The Hartree–Fock weight in maltol, from energy moments

Maltol, C₆H₆O₃, has the SMILES Cc1occc(=O)c1O, whose order numbers its heavy atoms. Its heavy atoms are held planar, with these (x, y, z) in Å and their images under x → −x: C1 (0, 0.49, −2.22), C2 (0, 0.03, −0.80), O3 (0, −1.33, −0.67), C4 (0, −1.89, 0.56), C5 (0, −1.18, 1.71), C6 (0, 0.26, 1.66), O7 (0, 1.05, 2.62), C8 (0, 0.82, 0.30), O9 (0, 2.17, 0.25), H on C1 (0, 1.58, −2.26), H on C1 (0.88, 0.12, −2.76), H on O9 (0, 2.43, 1.20). The other hydrogens lie on the outer bisectors, with C–H = 1.09 Å. π means odd in x. Ĥ is the Coulomb Hamiltonian of 8 of its 12 valence π electrons (58 electrons in all are frozen) in 8 orbitals: π₃² π₄² π₅² π₆² of Hartree–Fock (RHF) in 6-31G, and the 4 virtual π combinations closest to the STO-3G space. Its rounded integrals define a finite-basis problem, not the continuum one. Energies are in mEh, with totals counted from E(RHF) = −455.056 Eh. The Fock levels are π₃ −577 (44% on C1), π₄ −532 (34% on O7), π₅ −396 (40% on C5), π₆ −341 (27% on C8), π₇ 134 (30% on C6), π₈ 209, π₉ 383 (31% on C6) and π₁₀ 657 (49% on H). Percentages are uncertified weights of orbitals on atoms (all H together) and, below, of vectors in excitations i → a of the RHF determinant (only the largest are listed).

ψ is the lowest of 1764 ¹A′ states (in Cs), with energy E₀. Bound w = |⟨Φ|ψ⟩|², for the RHF determinant Φ, from its Lanczos coefficients a_k (diagonal) and b_k, which encode its energy moments, and a sharp floor under the second level. Bounds are rounded outwards. Widths are taken from the printed bounds; other table entries, intermediate steps and diagnostics use unrounded values.

As exceptions, (V/D)², the share of the variance and the share of the slack come from the printed numbers.

The second ¹A′ level (71% π₆ → π₇), rounded down, is β = 218. A verified Cholesky factorization of Ĥ − β plus a rank-one term proves that only ψ lies below it (this step needs the whole matrix, and is not timed below). So w is Φ's whole weight below 218. These are the heaviest excitations in ψ, each with the norm V and mean energy D of its part of ĤΦ, and the first-order weight (V/D)² (all uncertified):
excitation | coupling V | energy D | (V/D)² | weight in ψ
π₆² → π₇² | 54 | 654 | 0.0068 | 0.0064
π₅² → π₈² | 62 | 806 | 0.0059 | 0.0062
π₆² → π₈² | 52 | 723 | 0.0052 | 0.0056
π₅² → π₇² | 53 | 696 | 0.0058 | 0.0053
π₆² → π₇ π₈ | 35 | 683 | 0.0026 | 0.0044

Their V² make up 24% of the variance, b₁² = 238.22². With a₁ = 0, Cantelli's inequality gives w ≥ 218²/(218² + 238.22²) ≈ 0.455. Next, a₂ = 1035.86, so the Ritz values are 517.93 ∓ √(517.93² + 238.22²) = −52.16 and 1088.02. As E₀ is below the first, averaging (Ĥ − 1088.02)² in Φ gives w ≤ (238.22² + 1088.02²)/1140.18² ≈ 0.955 (Gauss). For the other side, the pivots of the Lanczos matrix minus β start from d₁ = −218, with d₂ = 1035.86 − 218 + 238.22²/218 = 1078.2. Closing the chain with a* = β + b₂²/d₂ = 218 + 513.72²/1078.2 = 462.8 makes β an eigenvalue, with the levels −88, 218 and 1368.7 (Gauss–Radau) and the lowest eigenvector (1, −0.3695, 0.3446). No spectrum with these moments has less weight below β (Chebyshev–Markov–Stieltjes), so w ≥ 1/(1 + 0.3695² + 0.3446²) ≈ 0.796.

Repeating this for 10 steps (17 ms to find a_k and b_k), the lowest levels also enclose E₀ (Lehmann, Ritz). The last column uses the uncertified w = 0.92033:
k | a_k | b_k | d_k | a* | E₀ ≥ | E₀ ≤ | w ≥ | w ≤ | width/(1 − w)
1 | 0 | 238 | −218 | −42 | −260.4 | 0 | 0.455 | 1 | 6.8
2 | 1036 | 514 | 1078 | 463 | −88.1 | −52.1 | 0.796 | 0.955 | 2.0
3 | 1553 | 669 | 1090 | 629 | −68.1 | −60.8 | 0.889 | 0.934 | 0.56
4 | 2020 | 943 | 1391 | 857 | −64.3 | −62.3 | 0.913 | 0.927 | 0.18
5 | 1912 | 1140 | 1055 | 1449 | −63.66 | −62.91 | 0.9175 | 0.9242 | 0.084
6 | 2429 | 1015 | 980 | 1269 | −63.48 | −63.20 | 0.9192 | 0.9221 | 0.036
7 | 2480 | 1263 | 1211 | 1535 | −63.42 | −63.30 | 0.9198 | 0.9212 | 0.018
8 | 2572 | 1076 | 1036 | 1336 | −63.389 | −63.349 | 0.92011 | 0.92065 | 0.0068
9 | 2643 | 1187 | 1307 | 1296 | −63.379 | −63.364 | 0.92025 | 0.92048 | 0.0029
10 | 2374 | 1112 | 1078 | 1365 | −63.3752 | −63.3697 | 0.920302 | 0.920394 | 0.0012

At k = 3, 70% of the slack is in the lower bound, whose spectrum puts 0.065 at 218. The true second level has 0.0050, and the heaviest excited levels have 0.0064 at 332 (26% π₅ → π₈), 0.0089 at 662 (18% π₅² → π₈²) and 0.0099 at 707 (39% π₅ π₆ → π₇ π₈), uncertified. Lowering β to 77 or −7 would leave w ≥ 0.799 or 0.469. Knowing E₀ = −63.37 would give Eckart's w ≥ 218/281.37 ≈ 0.774, and Gordon's w ≤ 1/(1 + (63.37/238.22)²) ≈ 0.934, and then [0.899, 0.925] at k = 2, [0.9167, 0.9222] at k = 3 and [0.9194, 0.9210] at k = 4.